Temple and Schur bounds for Fe₄ as a sulfide-bridged cubane

All 4 sites are Fe²⁺ (s = 2). H = Σ J Sᵢ·Sⱼ over 6 bonds (model values, cm⁻¹):
J = 120 on 2–4
J = 100 on 1–3, 1–4, 2–3, 3–4
J = 70 on 1–2
Bound E(S), the lowest energy of total spin S, and find the ground state's spin.

Bounds are rounded outwards (lower ones down, upper ones up), and the squared elements w and the terms of Schur's sum are rounded up. Errors and differences come from the printed numbers.

With S(…) summing spins, H is H₀ = 70 S₁·S₂ + 100 S(1,2)·S₄ + 100 S(1,2,4)·S₃ plus V = 20 S₂·S₄. If S(1,2) and S(1,2,4) have spins a and b, H₀ has Kambe's levels ε = −15 a(a+1) + 50 S(S+1) − 1020. Also 20 S₂·S₄ ≥ −20×2×(2 + 1) = −120.

By Weyl, a sector's nth level is at least its nth ε − 120; ρ is this bound for n = 2. Its first Kambe state has ⟨H⟩ = η ≥ E, where each bond of V adds J × projection factors × the dot product of the groups it joins. V's squared elements w to other states follow from 6j symbols, and only nonzero ones are listed. Temple gives E ≥ η − Σw/(ρ − η) if η < ρ. The Schur complement gives E ≥ L if L < ρ and Σ w/(ε − 120 − L) ≤ η − L.

S = 0, 5 multiplets: (a, b) = (4, 2) at ε = −1320, (3, 2) at −1200, (2, 2) at −1110, (1, 2) at −1050, …
  η = −1320 + 20×(1/2)×(−10) = −1420, and ρ = −1320.
  To (3, 2) at −1200: w = 20²×9/7 < 514.3
  Temple: E ≥ −1420 − 514.3/100 ≥ −1425.15.
  Schur: L = −1424.91 works, as 514.3/104.91 ≤ 4.903 ≤ 4.91.

S = 1, 12 multiplets: (a, b) = (4, 2) at ε = −1220, (4, 3) at −1220, (3, 1) at −1100, (3, 2) at −1100, …
  η = −1220 + 20×(1/2)×(−10) = −1320. The lowest ε is degenerate, so Weyl's E ≥ −1340 stands.

Diagonalization certifies −1423.2699 ≤ E(0) ≤ −1423.2698. Errors from that upper end, relative to η − E ≈ −1420 + 1423.2698 = 3.2698, with Schur and Ritz keeping the lowest Kambe states exactly:
  Weyl: ≥ −1440 (512%)
  Temple: ≥ −1425.15 (58%)
  1 state: ≥ −1424.91 (50%), ≤ −1420 (100%)
  2 states: ≥ −1423.323 (1.6%), ≤ −1423.15 (3.7%)
  3 states: ≥ −1423.2713 (0.046%), ≤ −1423.2662 (0.11%)
Second-order perturbation theory, −1420 − 514.3/120 ≈ −1424.29, is too low by 31% of η − E.

For other spins Weyl gives E(2) ≥ −1140 from (4, 2), E(3) ≥ −840 from (4, 2), E(4) ≥ −440 from (4, 2), and no less for the rest. So S = 0 is lowest, by between −1340 + 1423.2698 = 83.2698 and −1320 + 1423.2699 = 103.2699 cm⁻¹.